A particle in a floor plan of 15 rectangles

· · · A · ·
· · B C · ·
· D E F · ·
G H I J K L
M N · · · ·
· O · · · ·

The columns are 1, 4, 2, 4, 3 and 1 wide, and the rows, from the top, 2, 2, 3, 2, 3 and 1 high. Bound the lowest eigenvalue λ of the continuum −∇² in the lettered region, with ψ = 0 on its walls. How is the kinetic energy shared between the directions?

Bounds, including the ranges in percent, are rounded outwards (lower ones down, upper ones up). Gaps and those ranges come from the printed bounds.

Enlarging the region lowers λ, so the enclosing 15×13 box gives λ ≥ π²(1/225 + 1/169) ≥ 0.1022. Rounding it into a disc of the same area 99 also lowers it (Faber–Krahn), so λ ≥ 2.4048²π/99 ≥ 0.1835. Along a wall-to-wall chord of length ℓ, the kinetic energy is at least π²/ℓ² per unit probability. Summed over the axis-parallel chords through a point, 1/ℓ² is 1/225 + 1/81 = 34/2025 in H and J; 1/100 + 1/81 = 181/8100 in D and F; 1/225 + 1/49 = 274/11025 in I; 1/100 + 1/49 = 149/4900 in E; 1/81 + 1/36 = 13/324 in C; 1/225 + 1/25 = 2/45 in G; and no less in A, B, K, L, M, N and O. So λ ≥ 34π²/2025 ≥ 0.1657.

The inscribed 6×7 rectangle BCEFIJ gives λ ≤ 85π²/1764 ≤ 0.4756. A better trial state mixes the normalized ground states of four rectangles, each extended by zero: u₁ on BCEFIJ (6×7, level 0.4756), u₂ on DEFHIJ (10×5, level 0.4935), u₃ on ACFJ (4×9, level 0.7387) and u₄ on GHMN (5×5, level 0.7896). Where they overlap, (∫uᵢuⱼ, ∫∇uᵢ·∇uⱼ) is (0.629, 0.189) for u₁u₂; (0.740, 0.294) for u₁u₃; (0.308, 0.0680) for u₂u₃; (0.0706, −0.0687) for u₂u₄. These are rounded to the safe side, and ψ = 9u₁ + 10u₂ + 2u₃ + 3u₄ has ∫ψ² ≥ 350.416 and ∫|∇ψ|² ≤ 141.1368, so λ ≤ 0.4028.

Hersch's method gives each shared edge its own number p, and adds p∫ψ² over that edge to the energy on one side and −p∫ψ² on the other, which changes nothing in total. Each rectangle then separates into intervals with these Robin coefficients at their ends (∞ at walls), and λ is at least the lowest rectangle's level. The table gives each interval's two coefficients and its ground state, with rounded constants and coordinates measured within the rectangle, and adds up the exact levels, each rounded down.

rectangle | x ends: ground state | y ends: ground state | level ≥
A | (∞, ∞): sin(πx/4) | (−0.69, ∞): sinh(0.555(2−y)) | 0.616 − 0.308 = 0.308
B | (∞, −0.23): sin(0.603x) | (−0.54, ∞): sinh(0.247(2−y)) | 0.363 − 0.061 = 0.302
C | (0.23, ∞): sin(0.500(4−x)) | (−0.23, 0.69): sin(0.233(2−y) + 0.33) | 0.250 + 0.054 = 0.304
D | (∞, −0.21): sin(0.170x) | (0.01, ∞): sin(0.530(3−y)) | 0.029 + 0.280 = 0.309
E | (0.21, 0.02): cos(0.321x − 0.58) | (0.23, 0.54): cos(0.450y − 0.47) | 0.102 + 0.202 = 0.304
F | (−0.02, ∞): sin(0.380(4−x)) | (0.33, 0.23): cos(0.402y − 0.69) | 0.144 + 0.161 = 0.305
G | (∞, −1.13): sinh(0.633x) | (0.12, ∞): sin(0.855(2−y)) | −0.401 + 0.731 = 0.330
H | (1.13, 0.17): sin(0.406x + 0.34) | (0.37, −0.01): cos(0.376y − 0.78) | 0.164 + 0.141 = 0.305
I | (−0.17, 0.1): cosh(0.233(2−x) + 0.46) | (∞, −0.23): sin(0.603y) | −0.055 + 0.363 = 0.308
J | (−0.1, 1.47): sin(0.257(4−x) + 0.17) | (∞, −0.33): sin(0.488y) | 0.065 + 0.238 = 0.303
K | (−1.47, 1.63): sinh(1.47(3−x) + 1.5) | (∞, ∞): sin(πy/2) | −2.161 + 2.467 = 0.306
L | (−1.63, ∞): sinh(1.46(1−x)) | (∞, ∞): sin(πy/2) | −2.146 + 2.467 = 0.321
M | (∞, −0.96): sin(0.345x) | (∞, −0.12): sin(0.434y) | 0.119 + 0.188 = 0.307
N | (0.96, ∞): sin(0.639(4−x)) | (1.1, −0.37): sinh(0.311y + 0.29) | 0.407 − 0.097 = 0.310
O | (∞, ∞): sin(πx/4) | (∞, −1.1): sinh(0.553y) | 0.616 − 0.307 = 0.309

Hence λ ≥ 0.302, set by B. Subdividing tightens this. Each row below uses the optimal p on its grid for the lower bound, and Rayleigh–Ritz with piecewise biquadratic functions for the upper one. Graded parts grow as 1:3:5:… from both ends.

parts per side | numbers p | functions | lower | upper | gap/upper | time
1 | 18 | 37 | 0.306 | 0.347 | 12% | 7 ms
2 equal | 96 | 193 | 0.322 | 0.342 | 5.8% | 20 ms
4 equal | 432 | 865 | 0.3315 | 0.3401 | 2.5% | 50 ms
8 equal | 1824 | 3649 | 0.3358 | 0.3395 | 1.1% | 0.2 s
8 graded | 1824 | 3649 | 0.3371 | 0.3392 | 0.62% | 0.2 s
16 graded | 7488 | 14977 | 0.33854 | 0.33912 | 0.17% | 0.8 s

The certificate's 0.302 closes 76% of the gap between Faber–Krahn's 0.1835 and the upper bound 0.33912.

Let T be the ground state's kinetic energy along the x axis. Multiplying that term by t is the same as dividing lengths along the axis by √t, and the new level is at most 0.33912 + (t − 1)T.

t | lower | upper | hence
0.25 | 0.20524 | 0.20572 | T ≤ 0.179
0.64 | 0.28206 | 0.28289 | T ≤ 0.159
0.81 | 0.30966 | 0.31057 | T ≤ 0.156
1.21 | 0.3675 | 0.3686 | T ≥ 0.135
1.44 | 0.3978 | 0.3990 | T ≥ 0.133
4 | 0.6783 | 0.6798 | T ≥ 0.113

With 0.33854 ≤ λ ≤ 0.33912, T is 39% to 47% of λ along x (the best trial state has 42.8%).